Closed walks for free fermions on the infinite square lattice

Each site has one fermion mode, and the number of particles is free. Letters name the sites of a cell, subscripts give the cell's coordinates, and H is the sum of h over all translations. Enclose the ground-state energy per cell, e₀, for
  (a) h = (−a₀₀†a₁₀ − 2a₀₀†a₀₁ + h.c.)
  (b) h = (−a₀₀†a₁₀ + a₀₀†a₀₁ + h.c.)
  (c) h = (−3a₀₀†a₁₀ − a₀₀†a₀₁ + h.c.)
  (d) h = (−a₀₀†a₁₀ − 3a₀₀†a₀₁ + h.c.) + a₀₀†a₀₀

Bounds, including intermediate ones, are rounded outwards (lower ones down, upper ones up). Percentages come from the rounded numbers as printed.

(a) Let T be the one-particle matrix, with traces per cell. Filling its negative levels gives e₀ = (tr T − S)/2, with S = tr |T|. S is bounded through the traces of powers of T, which are sums over closed walks. Here tr T = 0. Applied to each site's unit vector, T, T² and T³ give the nonzero amplitudes (with × marking repeats)
  site a: {−2 ×2, −1 ×2}, {1 ×2, 4 ×6, 10}, {−36 ×2, −27 ×2, −12 ×4, −8 ×2, −6 ×4, −1 ×2}
Their squared norms add up to tr T² = 10, tr T⁴ = 198 and tr T⁶ = 4900. By Hölder's inequality, √((tr T²)³/tr T⁴) ≤ S ≤ √(n tr T²) for n sites. That is √(10³/198) ≤ S ≤ √(1·10), or 2.2473 ≤ S ≤ 3.1623.

By the rows' sums of absolute values, every level has a size x between 0 and 6. Sum over the levels a polynomial that is nonnegative there, and whose only odd power is x:
  (2x − 5)²(6 − x)(x + 11) = −4x⁴ + 339x² − 1445x + 1650, so S ≤ (−4·198 + 339·10 + 1650)/1445 = 4248/1445 ≤ 2.9398
  (x² − 7x + 10)²(x² + 14x + 59) = x⁶ − 68x⁴ + 2211x² − 6860x + 5900, so S ≤ (4900 − 68·198 + 2211·10 + 5900)/6860 = 1389/490 ≤ 2.8347
  x(x − 4)²(6 − x)(7x² + 98x + 400) = −7x⁶ + 524x⁴ − 16192x² + 38400x, so S ≥ (7·4900 − 524·198 + 16192·10)/38400 ≥ 2.4080
Finally, e₀ = −S/2.

Hence −1.4174 ≤ e₀ ≤ −1.2040, a gap of 18% of the upper bound's depth below the spectrum's mean (at 0). A grid of wavevectors gives −1.354 (uncertified).

(b) Here tr T = 0. Applied to each site's unit vector, T, T² and T³ give the nonzero amplitudes
  site a: {−1 ×2, 1 ×2}, {−2 ×4, 1 ×4, 4}, {−9 ×2, −3 ×4, −1 ×2, 1 ×2, 3 ×4, 9 ×2}
So tr T² = 4, tr T⁴ = 36 and tr T⁶ = 400. By Hölder's inequality, √(4³/36) ≤ S ≤ √(1·4), or 1.3333 ≤ S ≤ 2.

Now x ≤ 4:
  (2x − 3)²(4 − x)(x + 7) = −4x⁴ + 139x² − 363x + 252, so S ≤ (−4·36 + 139·4 + 252)/363 = 664/363 ≤ 1.8293
  (2x² − 9x + 8)²(4x² + 36x + 97) = 16x⁶ − 456x⁴ + 6033x² − 11664x + 6208, so S ≤ (16·400 − 456·36 + 6033·4 + 6208)/11664 = 5081/2916 ≤ 1.7425
  x(2x − 5)²(4 − x)(36x² + 324x + 845) = −144x⁶ + 4504x⁴ − 56325x² + 84500x, so S ≥ (144·400 − 4504·36 + 56325·4)/84500 ≥ 1.4290
Finally, e₀ = −S/2.

Hence −0.8713 ≤ e₀ ≤ −0.7145, a gap of 22% of the upper bound's depth below the spectrum's mean (at 0). A grid of wavevectors gives −0.811.

(c) Here tr T = 0. Applied to each site's unit vector, T, T² and T³ give the nonzero amplitudes
  site a: {−3 ×2, −1 ×2}, {1 ×2, 6 ×4, 9 ×2, 20}, {−99 ×2, −57 ×2, −27 ×6, −9 ×4, −1 ×2}
So tr T² = 20, tr T⁴ = 708 and tr T⁶ = 30800. By Hölder's inequality, √(20³/708) ≤ S ≤ √(1·20), or 3.3614 ≤ S ≤ 4.4722.

Now x ≤ 8:
  (2x − 7)²(8 − x)(x + 15) = −4x⁴ + 627x² − 3703x + 5880, so S ≤ (−4·708 + 627·20 + 5880)/3703 ≤ 4.2096
  (x² − 10x + 21)²(x² + 20x + 121) = x⁶ − 137x⁴ + 9223x² − 42000x + 53361, so S ≤ (30800 − 137·708 + 9223·20 + 53361)/42000 = 1373/336 ≤ 4.0864
Finally, e₀ = −S/2.

Hence −2.0432 ≤ e₀ ≤ −1.6807, a gap of 22% of the upper bound's depth below the spectrum's mean (at 0). A grid of wavevectors gives −1.963.

(d) Here tr T = 1. Applied to each site's unit vector, T, T² and T³ give the nonzero amplitudes
  site a: {−3 ×2, −1 ×2, 1}, {−6 ×2, −2 ×2, 1 ×2, 6 ×4, 9 ×2, 21}, {−108 ×2, −60 ×2, −27 ×6, −9 ×4, −1 ×2, 3 ×2, 18 ×4, 27 ×2, 61}
So tr T² = 21, tr T⁴ = 829 and tr T⁶ = 41721. By Hölder's inequality, √(21³/829) ≤ S ≤ √(1·21), or 3.3423 ≤ S ≤ 4.5826.

Now x ≤ 9:
  (x − 4)²(9 − x)(x + 17) = −x⁴ + 201x² − 1352x + 2448, so S ≤ (−829 + 201·21 + 2448)/1352 = 730/169 ≤ 4.3196
  (x² − 10x + 21)²(x² + 20x + 121) = x⁶ − 137x⁴ + 9223x² − 42000x + 53361, so S ≤ (41721 − 137·829 + 9223·21 + 53361)/42000 ≤ 4.1713
Finally, e₀ = (1 − S)/2.

Hence −1.5857 ≤ e₀ ≤ −1.1711, a gap of 25% of the upper bound's depth below the spectrum's mean (at 1/2). A grid of wavevectors gives −1.491.